Local-energy lower bounds in the symmetric Pᵉ sector of (K⁻, K⁻, ⁷Li)

Particles 1 and 2 are kaons of mass 1, and 3 is a ⁷Li nucleus of mass 13.23, idealized as nonrelativistic point charges in continuous space. With ħ, e and the kaon's mass set to 1,
H = p₁²/2 + p₂²/2 + p₃²/26.46 − 3/r₁ − 3/r₂ + 1/r₁₂,
where r₁ and r₂ are measured from particle 3 and p₃ = −p₁ − p₂.
The symmetric Pᵉ sector has L = 1, even parity and symmetry in the positions of 1 and 2. It has no s orbitals, so its continuum starts at E∞ = −1.04594167…, the 2p energy of (K⁻, ⁷Li), whose reduced mass is about 0.9297. Bound the bottom E₁ of its spectrum from below without knowing any higher level, with gaps relative to the binding energy B = E∞ − E₁.

Bounds and the final range are rounded outwards (lower ends down, upper ends up). Gaps come from the printed numbers.

Barta's inequality. Every function of the sector with L_z = 1 is A times a function of r₁, r₂, r₁₂, with wⱼ = xⱼ + iyⱼ and A = w₁z₂ − z₁w₂. Exchange symmetry forces a node on r₁ = r₂. Take φ = N exp(−S) with N = A(r₂² − r₁²), which needn't be normalizable. Writing ψ = φf gives ⟨H⟩ = ∫ |φ|² Σᵢ|∇ᵢf|²/(2mᵢ) + ⟨Hφ/φ⟩, so E₁ is at least the infimum of the local energy Hφ/φ = V + Σᵢ(ΔᵢS − |∇ᵢS|² + 2∇ᵢS·∇ᵢN/N)/(2mᵢ), as the kinetic energy annihilates N. The poles of the potential V cancel if S's slope in each distance is exactly that pair's reduced mass times its attraction, divided by 1 plus the order of N's zero where that pair meets, here (1323/1423) × 3/2 and −0.5 × 1/3. That gives S₀ ≈ 1.39459r₁ + 1.39459r₂ − (1/6)r₁₂ and, with θᵢ the angle at particle i,
Hφ/φ ≈ −2.120 + 0.232 cos θ₁ + 0.232 cos θ₂ − 0.147 cos θ₃ + (3 + 0.210822 cos θ₃)/(r₁ + r₂),
whose last term is positive and vanishes far out. The rest is least on a straight line, since a stationary triangle would need all three cosines' coefficients to share a strict sign. With particle 1, 2 or 3 in the middle it is −2.267, −2.267 or −1.509, so E₁ ≥ −2.27. Dropping the repulsion and p₃² gives −1.625, which is better. From above, 142 Hylleraas terms give E₁ ≤ −1.302285, which sets the scale B ≈ 0.2563.

Cubic corrections. Take S = S₀ + P/(ℓ² + r₁² + r₂²) with ℓ = 10, where the cubic P leaves those slopes unchanged wherever two particles meet. Hφ/φ is concave in P, so the best P solves a convex problem. Its terms were dropped one at a time, always the one least missed on a sample of triangles. The table admits them in the reverse order, and gives the best bound so far:
term added | E₁ ≥ | gap/B
(r₁³ + r₂³) | −1.851 | 2.1
(r₁ + r₂)(r₁r₂ − r₁₂²) | −1.643 | 1.3
r₁₂² | −1.526 | 0.87
r₁₂³ | −1.436 | 0.52
[r₁r₂(r₁ + r₂ − r₁₂) + r₁₂(r₁² + r₂²)/2] | −1.426 | 0.48
(r₁² + r₂²) | −1.412 | 0.43
With all the terms, ℓ = 2 gives −1.519, ℓ = 5 gives −1.457 and ℓ = 30 gives −1.456.

Certificates. Clearing denominators turns Hφ/φ − E into a polynomial of degree 12, and its Bernstein coefficients are checked to be nonnegative on boxes of size and shape that cover all triangles, however large. With P's coefficients rounded, which can cost a little,
P = −0.85(r₁³ + r₂³) proves E₁ ≥ −1.851;
P = −0.59(r₁³ + r₂³) − 0.11(r₁ + r₂)(r₁r₂ − r₁₂²) proves E₁ ≥ −1.644;
P = 1.2r₁₂² − 0.91(r₁³ + r₂³) − 0.23r₁₂³ − 0.33(r₁ + r₂)(r₁r₂ − r₁₂²) + 0.16[r₁r₂(r₁ + r₂ − r₁₂) + r₁₂(r₁² + r₂²)/2] proves E₁ ≥ −1.427. On a few triangles, the local energy of S₀ compares as follows with that for the last P, whose three parts use the unrounded slopes:
r₁, r₂, r₁₂ | Hφ/φ for S₀ | S's three slopes | V | terms linear in S | quadratic term | Hφ/φ
3, 6, 3 | −1.91 | 1.21, 0.817, −0.0320 | −1.17 | 1.15 | −1.24 | −1.26
3, 6, 9 | −1.20 | 1.32, 0.919, −0.0295 | −1.39 | 1.26 | −1.23 | −1.36
3, 15, 12 | −2.09 | 1.37, 0.379, 0.0834 | −1.12 | 1.08 | −1.05 | −1.09
3, 15, 18 | −1.35 | 1.49, 0.481, −0.0319 | −1.14 | 1.13 | −1.20 | −1.21
9, 12, 15 | −1.65 | 0.998, 0.634, 0.108 | −0.517 | 0.275 | −0.883 | −1.125
18, 24, 30 | −1.72 | 1.02, 0.596, 0.119 | −0.2583 | 0.1229 | −0.8951 | −1.0305

What holds the cubic bound down at ℓ = 10. The dual optimum (uncertified) is a distribution over the triangles where Hφ/φ is least, here with r₁ ≤ r₂. Each row merges nearby triangles and shows the heaviest:
weight | r₁, r₂, r₁₂
44% | 3.82, 3.82, 7.11
36% | 0.71, 4.36, 3.65 (flat)
12% | infinitely large, as 0.23 : 0.94 : 1.00
8% | infinitely large, as ≈ 0 : 1.00 : 1.00 (flat)
< 1% | all others

Higher degrees. Take S = S₀ + P/(ℓ² + r₁² + r₂²)ⁿ, with P of degree 2n + 1 and ℓ from a coarse scan:
n | coefficients | ℓ | E₁ ≥ | gap/B | seconds
1 | 6 | 10 | −1.412 | 0.43 | 0.4
2 | 23 | 10 | −1.30885 | 0.026 | 2
3 | 55 | 7 | −1.30334 | 0.0041 | 10
4 | 106 | 7 | −1.302397 | 4.4e-4 | 60
So −1.302397 ≤ E₁ ≤ −1.302285. The binding energy lies between 0.256343 and 0.256456.